Onsager's lower bound for As⁻

The arsenic anion As⁻ has 34 electrons and a fixed nucleus, with H = Σᵢ(−½∇ᵢ² − 33/rᵢ) + W (continuum, nonrelativistic, atomic units), where W sums 1/rᵢⱼ over 561 pairs. Bound its lowest energy E by replacing W with a one-electron potential.

Bounds are rounded outwards (lower ones down, upper ones up). Gaps and percentages come from the printed numbers.

The Hartree–Fock determinant [Ar] 3d¹⁰ 4s² 4p⁴ ³P gives E ≤ −2234.2. Its repulsion, 889.3, is a spherical Hartree energy of 970.9 less X = 81.6 for exchange and self-interaction. Dropping W leaves hydrogenic shells with 2, 8, 18 and 6 electrons, so E ≥ −33²(2/2 + 8/8 + 18/18 + 6/32) ≥ −3471.2.

Smear each electron into a unit cloud ∝ exp(−|x − xᵢ|²/s²). By Newton's theorem two clouds repel by at most 1/rᵢⱼ, and the 34 clouds minus any screening charge σ have positive Coulomb energy, a square that we drop. If σ is a sum of Gaussians with charges q and radii a,

W ≥ Σᵢu(rᵢ) − D,  u(r) = Σq erf(r/√(a² + s²))/r − 1/(√(2π)s),  D = ΣΣqq′/√(π(a² + a′²)).

The electrons are now independent, so E is at least the sum of the 34 lowest levels of −½∇² − 33/r + u, less D. One Gaussian, with q = 26.9, a = 0.37 and s = 0.13, makes u = 26.9 erf(r/√0.1538)/r − 1/(0.13√(2π)) and D = 26.9²/(0.37√(2π)) ≤ 780.22. Sturm counts bound the levels from below, per electron: 1s² −470.63, 2s² −67.79, 2p⁶ −66.18, 3s² −11.16, 3p⁶ −9.44, 3d¹⁰ −5.85, 4s² −5.85, 4p⁴ −5.42, so E ≥ −1644.76 − 780.22 ≥ −2425.0.

Mean radii run from 0.046 to 2.9, so let each electron take, at each r, the allowed s that makes u largest. Each row refits the parameters (the first four rows start from the later ones), and its gap is measured from −2234.2.

Gaussians in σ | total charge | allowed widths | E ≥ | gap | gap/X | seconds
1 | 26.9 | 0.13 | −2425.0 | 190.8 | 2.34 | 1
5 | 32.9 | 0.11 | −2383.5 | 149.3 | 1.83 | 1
5 | 32.9 | 0.062, 0.2 | −2335.3 | 101.1 | 1.24 | 0.9
5 | 32.99 | 0.055, 0.13, 0.32 | −2325.6 | 91.4 | 1.12 | 1
1 | 25.8 | all | −2382.7 | 148.5 | 1.82 | 0.5
2 | 30.7 | all | −2316.8 | 82.6 | 1.01 | 0.7
3 | 32.9 | all | −2312.1 | 77.9 | 0.955 | 2
4 | 33.6 | all | −2310.2 | 76.0 | 0.931 | 2
5 | 33.9 | all | −2310.1 | 75.9 | 0.930 | 2

Of the first row's gap, more Gaussians alone remove 22%, free widths alone 22%, and both 60%.

With the single width 0.11, (q, a) = (1.1, 0.11), (6.8, 0.16), (8.9, 0.4), (10.6, 0.64), (5.5, 2.2) gives D ≤ 863.07 and, per electron, the lower bounds 1s² −456.56, 2s² −61.31, 2p⁶ −57.97, 3s² −10.04, 3p⁶ −8.26, 3d¹⁰ −4.47, 4s² −3.94, 4p⁴ −3.65, so E ≥ −1520.38 − 863.07 ≥ −2383.5.

The last row's (q, a) = (1.8, 0.046), (6, 0.14), (8.8, 0.37), (11.3, 0.66), (6, 2) gives D ≤ 968.14 (the unrounded sum of self-energies near 28.1, 103, 83.5, 77.2, 7.18 and cross terms near 82.7, 47.9, 34.7, 6.09, 151, 113, 20.3, 148, 29.3, 36.3). At a few radii, with one term for each Gaussian and the smeared electron's self-energy last, adding the terms as rounded:

r | best s | u(r) | screened charge 33 − ru
0.03 | 0.033 | 33 + 46 + 27 + 19 + 3 − 12 = 116 | 29.5
0.1 | 0.056 | 17.1 + 39.1 + 25.9 + 19.1 + 3.4 − 7.1 = 97.5 | 23.3
0.3 | 0.12 | 6.0 + 19.6 + 21.3 + 17.8 + 3.4 − 3.3 = 64.8 | 13.6
1 | 0.37 | 1.80 + 6.00 + 8.74 + 10.60 + 3.08 − 1.08 = 29.14 | 3.9
3 | 1.3 | 0.60 + 2.00 + 2.93 + 3.75 + 1.85 − 0.31 = 10.82 | 0.5

Its lowest levels, beside those of the bare nucleus:

subshell | electrons | −33²/2n² | level ≥ | running sum
1s | 2 | −545 | −432.57 | −865.14
2s | 2 | −136 | −55.13 | −975.40
2p | 6 | −136 | −49.92 | −1274.92
3s | 2 | −60.5 | −7.23 | −1289.38
3p | 6 | −60.5 | −5.35 | −1321.48
3d | 10 | −60.5 | −1.91 | −1340.58
4s | 2 | −34.0 | −0.45 | −1341.48
4p | 4 | −34.0 | −0.10 | −1341.88

So E ≥ −1341.88 − 968.14 ≥ −2310.1, and the gap of 75.9 is 3.4% of the upper bound's size and 8.5% of the repulsion. Deleting each Gaussian in turn, without refitting, costs 32, 158, 129, 105 and 8.3.

Evaluating each step in the determinant splits the gap (uncertified):

source | first row | last row
smearing | 90.9 | 32.8
square: clouds about their spherical mean | 56.2 | 41.6
square: that mean minus σ | 29.5 | 0.8
the rest: orbital relaxation, mesh and rounding | 14.2 | 0.7

The hole energy, u minus the potential of σ, stands in for exchange. Per electron:

orbital | ⟨r⟩ | s there | exchange | hole energy | ratio
1s | 0.046 | 0.037 | −11.2 | −16.9 | 1.5
2s | 0.21 | 0.093 | −4.10 | −7.25 | 1.8
2p | 0.18 | 0.082 | −3.97 | −8.05 | 2.0
3s | 0.61 | 0.22 | −1.74 | −3.12 | 1.8
3p | 0.62 | 0.22 | −1.59 | −3.11 | 2.0
3d | 0.67 | 0.24 | −1.26 | −2.87 | 2.3
4s | 2.1 | 0.86 | −0.351 | −0.811 | 2.3
4p | 2.9 | 1.2 | −0.247 | −0.581 | 2.4

Summed over the determinant's electrons, hole energies overshoot exchange by 11, 31, 28 and 2.3 in shells n = 1, 2, 3 and 4. Nothing here assumes or proves that As⁻ is bound.